Moment hierarchy for a compass–Heisenberg-type model on a 1/4-depleted body-centred cubic lattice, K = (1, 1), J = −0.1

Spins 1/2 with Pauli matrices σ = (X, Y, Z) sit on an infinite body-centred cubic lattice with 1/4 of its sites removed. Its 3D cell has three sites (A1, A2, B), and A2(1,0,0) is A2 shifted by (1,0,0) cells. Each cell's eight bonds form two symmetry classes:
class 1, K₁ = 1: x-bonds A1–A2, A1–A2(1,0,0), A1–A2(0,−1,0), A1–A2(1,−1,0) (making sheets)
class 2, K₂ = 1: y-bonds A1–B(0,0,1), A1–B(1,0,1); z-bonds A2–B, A2–B(1,0,0) (making one-dimensional strands)
H = Σ K σᵞᵢσᵞⱼ + J Σ σᵢ·σⱼ counts each bond once, with J = −0.1. Here γ is the bond's own axis. Bound the ground-state energy per site, e.

Bounds and proved ranges are rounded outwards (lower ends down, upper ends up). Gaps and percentages come from the printed numbers.

Let k₁, k₂ be the means of ⟨σᵞσᵞ⟩ over each class and c₁, c₂ those of ⟨σ·σ⟩ over each class. Then e = (4/3)k₁ + (4/3)k₂ − (2/15)c₁ − (2/15)c₂. A symmetry that permutes the bonds' axes permutes X, Y and Z with them, by a rotation that includes time reversal if the permutation is odd. One bond is diagonal in Bell states, with levels −0.7, −1.1, 0.9, 0.9. Term by term, e ≥ −(8/3) × 1.1 > −2.9334.

Any state bounds e from above. These repeat a unit along the given cell vectors, perhaps with commuting or disjoint gates on top, so that interval arithmetic can evaluate them on the infinite lattice.
optimized unit | repeated by | e ≤
six unentangled spins | (1,0,0) (1,−1,−2) (0,1,0) | −1.3825
six spins with 16 commuting gates exp(−iθSᶻSᶻ), one a bond, in local axes | (1,0,0) (1,−1,−2) (0,1,0) | −1.4909
one 12-site cluster | (2,0,0) (1,−1,−2) (0,1,0) | −1.4559
one 12-site cluster joined by three 4-site gates | (2,0,0) (1,−1,−2) (0,1,0) | −1.4988

The matrix ⟨P†Q⟩ over any list of operators is positive semidefinite in every state. A ground state averaged over symmetries keeps its energy, so entries can be equated under translations and 8 point operations, and many vanish or coincide by spin symmetries and time reversal. Optimizing over the remaining entries, or moments, is a semidefinite program, whose dual certificate is verified in interval arithmetic. Lists are centred on A1 and B, with 1 included, and reach is the sum of an operator's sites' distances from the centre, in bonds. For example, with A1, A2, B(0,0,1), A2(1,0,0) as sites 0 to 3, the matrix's real part includes
P \ Q | X₀ | X₁ | X₂ | iZ₀Y₂ | iZ₀Y₃
X₀ | 1 | k₁ | ⟨X₀X₂⟩ | k₂ | ⟨Y₀Y₃⟩
X₁ | k₁ | 1 | ⟨X₁X₂⟩ | 0 | 0
X₂ | ⟨X₀X₂⟩ | ⟨X₁X₂⟩ | 1 | −⟨Z₀Z₂⟩ | 0
iZ₀Y₂ | k₂ | 0 | −⟨Z₀Z₂⟩ | 1 | ⟨Y₂Y₃⟩
iZ₀Y₃ | ⟨Y₀Y₃⟩ | 0 | 0 | ⟨Y₂Y₃⟩ | 1

rung | operators added (how many at each centre) | moments | e ≥ | relative gap to −1.4988 | uncertified k₁, k₂, c₁, c₂ | seconds
1 | X, Y, Z to reach 1 (21+15); H's own bond strings to reach 1 (18+12) | 26 | −1.6439 | 9.7% | −0.73, −0.53, −0.43, 0.17 | <0.1
2 | X, Y, Z to reach 4 (387+345); H's own bond strings to reach 3 (96+72) | 1276 | −1.6439 | 9.7% | −0.73, −0.53, −0.43, 0.17 | 2
3 | other Pauli strings on bonds to reach 1 (36+24) | 1276 | −1.5473 | 3.2% | −0.78, −0.42, −0.59, 0.20 | 3
4 | X, Y, Z to reach 5 (687+657); other Pauli strings on bonds to reach 3 (192+144) | 2606 | −1.5424 | 2.9% | −0.78, −0.41, −0.60, 0.22 | 21

Starting from rung 3's −1.5473, each group of operators is either dropped or extended by one shell, and the extensions' gains were used to choose rung 4:
operators | e ≥ if dropped | next reach (how many) | moments | e ≥ if extended
X, Y, Z | −1.6439 | 5 (687+657) | 1791 | −1.5440
H's own bond strings | −1.5473 | not run | – | –
other Pauli strings on bonds | −1.6439 | 3 (192+144) | 2091 | −1.5440

Rung 4 raises the −2.9334 found by hand to −1.5424, with a separate certificate that isn't printed. So −1.5424 ≤ e ≤ −1.4988, which is 0.1163 to 0.1599 below the unentangled state's −1.3825. Diagonalizing 12 sites with periods (2,0,0) (1,1,−1) (0,1,1) gives an uncertified −1.4735, which the upper bound rules out for the infinite lattice. Minimizing and maximizing a mean under rung 3 and e ≤ −1.4988 bounds it too.
symmetry-averaged mean | rung 4, uncertified | best trial state | proved range
k₁ | −0.781 | −0.881 | −0.945 to −0.601
k₂ | −0.414 | −0.239 | −0.563 to −0.174
c₁ | −0.601 | −0.841 | not run
c₂ | 0.217 | 0.877 | −0.497 to 0.937

At other values of J, rung 3 and a state with commuting gates, its repeating unit and angles chosen afresh for each row, give these bounds, beside the rung's uncertified means:
J | e ≥ | e ≤ | relative gap | k₁ | k₂ | c₁ | c₂
−0.7 | −2.0101 | −1.8819 | 6.8% | −0.22 | −0.52 | 0.76 | 0.34
−0.5 | −1.7383 | −1.5997 | 8.7% | −0.41 | −0.46 | 0.41 | 0.46
−0.3 | −1.5832 | −1.5265 | 3.7% | −0.77 | −0.32 | −0.40 | 0.74
0.1 | −1.8700 | −1.7898 | 4.5% | −0.78 | −0.44 | −0.94 | −0.90
0.3 | −2.4737 | −2.4031 | 2.9% | −0.81 | −0.32 | −1.05 | −1.37
0.7 | −3.7908 | −3.6584 | 3.6% | −0.77 | −0.32 | −1.13 | −1.38